Certifying the spin gap of benzocyclooctatetraene in the Hubbard model

The molecule is C₁₂H₁₀, with the SMILES C1=CC=Cc2ccccc2C=C1. Its 12 carbons, numbered in that order, have one π orbital each, and the 13 bonds are 1–2–…–12, 1–12 and 5–10. The Hamiltonian is H = −t Σ hᵢⱼ + U Σ nᵢ↑nᵢ↓, where hᵢⱼ = Σσ (c†ᵢσ cⱼσ + h.c.) hops along a bond. Here t = 1 and U = 1, so energies are in units of t.

For 12 π electrons in this finite lattice model, E(S) is the lowest energy with total spin S. Which spin lies lowest, and by how much?

Bounds are rounded outwards (lower ones down, upper ones up). Gaps and percentages come from the rounded numbers.

The Hückel levels are ±2.283, ±1.752, ±1.514, ±1.251, ±0.916 and ±0.144, so 12 free electrons close a shell below a gap of 0.288. Atom by atom, the frontier orbitals are (0.35, 0.35, −0.30, −0.39, 0.24, 0.18, −0.21, −0.21, 0.18, 0.24, −0.39, −0.30) at −0.144 and (0.35, −0.35, −0.30, 0.39, 0.24, −0.18, −0.21, 0.21, 0.18, −0.24, −0.39, 0.30) at 0.144. Atoms 1, 3, 5, 7, 9 and 11 form one sublattice, against six in the other, so Lieb's theorem gives S = 0, but not the size of the gap. The table has the first four of the seven possible spins.

S | multiplets | free electrons | E(S) ≤ (Lanczos vector)
0 | 226,512 | −15.72 | −12.955
1 | 382,239 | −15.43 | −12.725
2 | 196,625 | −13.60 | −11.156
3 | 44,044 | −11.10 | −9.036

The trial states suggest Δ = E(1) − E(0) ≈ 0.230, but a positive lower bound on Δ needs a lower bound on E(1) above −12.955. We minimize ⟨H⟩ over moments for which ⟨A†B⟩ is a positive semidefinite matrix, and verify the dual solution in interval arithmetic. The sector enters as ⟨A†Z⟩ = 0 for Z = Σnᵢ − 12 and the total Sᶻ − S and S⁺, which annihilate a multiplet's top state. Moments are averaged over particle–hole conjugation and the symmetry (1↔2, 3↔12, 4↔11, 5↔10, 6↔9, 7↔8). Rung 0 draws A and B from 1, cᵢσ, nᵢ, nᵢ↑nᵢ↓, cᵢ↑cᵢ↓ and the spins Sᵢ, and each later rung adds a family, all together with adjoints, spin-rotated images and i ↔ j.

rung | added | moments | seconds | E(0) ≥ | E(1) ≥ | Δ ≥ | Δ ≤
0 | – | 171 and 294 | 0.2 | −15.722 | −15.434 | −2.479 | 2.997
1 | nᵢ↓cᵢ↑ on the 12 atoms | 222 and 396 | 0.3 | −13.231 | −12.889 | 0.066 | 0.506
2 | Sᶻᵢcⱼ↑ + S⁻ᵢcⱼ↓ on the 13 bonds | 427 and 825 | 1.0 | −13.081 | −12.818 | 0.137 | 0.356
3 | Sᶻᵢcₖ↑ + S⁻ᵢcₖ↓ on the 16 pairs i, k two bonds apart | 884 and 1766 | 6.6 | −13.042 | −12.793 | 0.162 | 0.317
4 | c†ⱼ↓cᵢ↑cᵢ↓ on the 13 bonds | 1357 and 2755 | 16 | −13.038 | −12.785 | 0.170 | 0.313
5 | nᵢcⱼ↑ on the 13 bonds | 1938 and 3976 | 46 | −13.009 | −12.758 | 0.197 | 0.284

Rung 1 is the first to prove Δ > 0, and the last bracket is 38% as wide as the expected gap. For the other spins, rung 1 without the condition on S⁺ gives E(S) ≥ −11.392 for all S ≥ 2. So the ground state is a singlet, and these bounds put every other spin at least 0.197 higher. The differences of each rung's two lower bounds, 0.342, 0.263, 0.249, 0.253 and 0.251 from rung 1 on, are only estimates. At rung 3, a rotation-invariant mixture with only ⟨S²⟩ ≥ 2 has 884 moments and gives E(1) ≥ −13.041, a loss of 0.248. Keeping Sᶻ = 1 but dropping the condition on S⁺ gives −12.793, with no loss at these digits.

Some uncertified moments at rung 5, beside the symmetry-averaged trial states', are:

moment | S = 0, optimum | S = 0, trial | S = 1, optimum | S = 1, trial
⟨Sᶻ₁⟩ | 0.000 | 0.000 | 0.125 | 0.127
⟨Sᶻ₃⟩ | 0.000 | 0.000 | 0.081 | 0.080
⟨Sᶻ₄⟩ | 0.000 | 0.000 | 0.164 | 0.169
⟨Sᶻ₅⟩ | 0.000 | 0.000 | 0.052 | 0.052
⟨Sᶻ₆⟩ | 0.000 | 0.000 | 0.034 | 0.030
⟨Sᶻ₇⟩ | 0.000 | 0.000 | 0.044 | 0.042
⟨h₁₂⟩ | 1.466 | 1.549 | 1.085 | 1.076
⟨h₁,₁₂⟩ | 0.963 | 0.885 | 1.284 | 1.293
⟨h₃₄⟩ | 1.514 | 1.597 | 1.165 | 1.163
⟨h₄₅⟩ | 0.814 | 0.739 | 1.072 | 1.070
⟨h₅₆⟩ | 1.259 | 1.289 | 1.125 | 1.128
⟨h₅,₁₀⟩ | 1.052 | 1.095 | 0.907 | 0.909
⟨h₆₇⟩ | 1.257 | 1.238 | 1.367 | 1.381
⟨h₇₈⟩ | 1.312 | 1.347 | 1.190 | 1.185
electrons per orbital at −0.916 | 1.979 | 1.981 | 1.965 | 1.982
electrons per orbital at −0.144 | 1.744 | 1.911 | 1.013 | 1.004
electrons per orbital at 0.144 | 0.256 | 0.089 | 0.987 | 0.996
electrons per orbital at 0.916 | 0.021 | 0.019 | 0.035 | 0.019

For other values of U the first rungs give these lower bounds on Δ.

U | E(0) ≤ | E(1) ≤ | difference | rung 1 | rung 2 | rung 3
2 | −10.657 | −10.413 | 0.244 | −0.276 | −0.026 | 0.034
4 | −7.364 | −7.071 | 0.293 | −0.811 | −0.282 | −0.137
8 | −4.203 | −4.004 | 0.199 | −0.937 | −0.386 | −0.169
16 | −2.187 | −2.083 | 0.104 | −0.588 | −0.258 | −0.082